Band bottom of a hexagonal array of quantum dots with space group P3̄m1

A particle in the infinite continuum has H = −∇²/(4π²) + V. The cell is spanned by two unit vectors 120° apart and a perpendicular one of length 1. With centres in fractional coordinates, V = −1 in balls of radius 0.3 centred at (1/3, 2/3, 0.2) and (2/3, 1/3, 0.8); and V = 0 elsewhere. Bound its least energy E₀.

Bounds are rounded outwards (lower ones down, upper ones up), and each term in a sum's upper bound is rounded up. Percentage widths come from the printed numbers.

The balls fill f = 2×(4π/3)×0.3³/(√3/2) ≈ 0.261187 of the cell. So ⟨V⟩ ≈ −0.261187, its variance is σ² ≈ 0.192968, and −1 ≤ E₀ ≤ −0.2611. Wave vectors are listed in the reciprocal basis, so exp(2πi G·r) is periodic for integers G = (h, j, l), and |G|² = (4/3)[h² + hj + j² + 0.75l²]. The ground state is periodic, and every wave but the constant has kinetic energy t = |G|² ≥ 1. Temple's bound is ⟨V⟩ − σ²/(1 − 1 − ⟨V⟩) ≥ −1.000, no better than min V. Capping all those t at 1 lowers H to 1 + V minus the projector on the constant. So E is a lower bound if 1 + V − E is positive, with harmonic mean at least 1. At E = −0.5111 that mean is 1/(0.261187/0.5111 + 0.738813/1.5111) ≈ 1.00005.

The Fourier coefficients are V(G) = V f F S, where F = 3(sin x − x cos x)/x³ at x = 2π|G| × radius, and S is the mean of exp(−2πi G·r) over the centres. Let w sum |V(G)|² over a set of equivalent G, so that by Parseval the w total σ². Off the constant, H ≥ t − 1, so by the Schur complement any E below 0 with Σ w/(t − 1 − E) ≤ ⟨V⟩ − E is a lower bound. Try E = −0.3894, with F and w calculated from unrounded values:

G | count | t | x | F | S | w | w/(t − 0.6106) ≤
(0, 0, 1) | 2 | 1 | 1.88 | 0.687 | 0.309 | 0.006148 | 0.01579
(1, 0, 0) | 6 | 4/3 | 2.18 | 0.600 | −0.5 | 0.036807 | 0.05093
(1, 0, 1) | 6 | 7/3 | 2.88 | 0.382 | −0.978 | 0.05717 | 0.03319
(0, 1, 1) | 6 | 7/3 | 2.88 | 0.382 | 0.669 | 0.02675 | 0.01553
(1, 1, 0) | 6 | 4 | 3.77 | 0.138 | 1 | 0.00778 | 0.00230
(0, 0, 2) | 2 | 4 | 3.77 | 0.138 | −0.809 | 0.00170 | 0.00051
(1, 1, 1) | 12 | 5 | 4.21 | 0.045 | 0.309 | 0.000161 | 0.00004
(2, 0, 0) | 6 | 16/3 | 4.35 | 0.022 | −0.5 | 4.78×10⁻⁵ | 0.00002
(1, 0, 2) | 6 | 16/3 | 4.35 | 0.022 | −0.105 | 2.09×10⁻⁶ | 0.00001
(0, 1, 2) | 6 | 16/3 | 4.35 | 0.022 | 0.914 | 0.000160 | 0.00004

The remaining 0.056242, or 29% of σ², has t ≥ 19/3 and adds at most 0.00983. The total, 0.12819, is under ⟨V⟩ − E ≥ 0.12821, so E₀ ≥ −0.3894, which beats −0.5111.

In real space, cut out a ball of radius 0.351 around each dot, with a free (Neumann) wall, which can only lower the energy. These don't overlap, and H ≥ 0 between them. At E = −0.6511 the radial solution sin(qr)/r has q ≈ 3.71134, no node, and u′/u ≈ −1.5066 at r = 0.3. The outer solution, with decay rate 5.06995 and no slope at the wall, has the lower value −1.5072 there. Joined, they make a positive u with Hu ≥ Eu, so E₀ ≥ −0.6511, which is no better than −0.3894.

Now keep all waves below t = Λ, and write [g] for a function's matrix in them. Schur's bound subtracts ([V²] − [V]²)/(Λ − 1 − E) from [V]. Capping the kinetic energy at Λ replaces [V] by [1/(Λ + V − E)]⁻¹ − Λ + E, since a positive g is at least [1/g]⁻¹. Either way, E is a lower bound if t plus that matrix has no eigenvalue below E.

waves | Λ | Ritz (upper) | Schur | capped | width/(⟨V⟩ − E₀) | time
1 | 1 | −0.26 | −0.59 | −0.52 | 295% | 5 ms
21 | 4 | −0.340 | −0.368 | −0.364 | 27% | 6 ms
59 | 19/3 | −0.346 | −0.358 | −0.357 | 12% | 11 ms
145 | 12 | −0.3480 | −0.3521 | −0.3519 | 4.4% | 38 ms
405 | 25 | −0.3488 | −0.3503 | −0.3503 | 1.7% | 0.3 s
1057 | 44 | −0.34920 | −0.34975 | −0.34974 | 0.61% | 2.9 s

So −0.34974 ≤ E₀ ≤ −0.34920. The table's percentages take ⟨V⟩ − E₀ as 0.088013. From 145 waves on, the width falls about as Λ^−1.5. The Ritz state has kinetic energy 0.099, and 45% of its weight in the balls, which fill 26%.

Second-order perturbation theory has Σw/t ≈ 0.00615 + 0.02761 + 0.02450 + 0.01146 + 0.00195 + 0.00043 + 0.00003 + 0.00001 + 4×10⁻⁷ + 0.00003, plus at most 0.00889. Its energy, in [−0.3423, −0.3333], is provably too high.

At other strengths:

V scaled by | ⟨V⟩ | capped, one wave | E₀ from 405 waves
−1 | 0.2612 | 0.1404 | [0.19889, 0.19977]
0.25 | −0.0653 | −0.0788 | [−0.07027, −0.07018]
1 | −0.2612 | −0.5111 | [−0.3503, −0.3488]
4 | −1.0447 | −3.3152 | [−2.446, −2.429]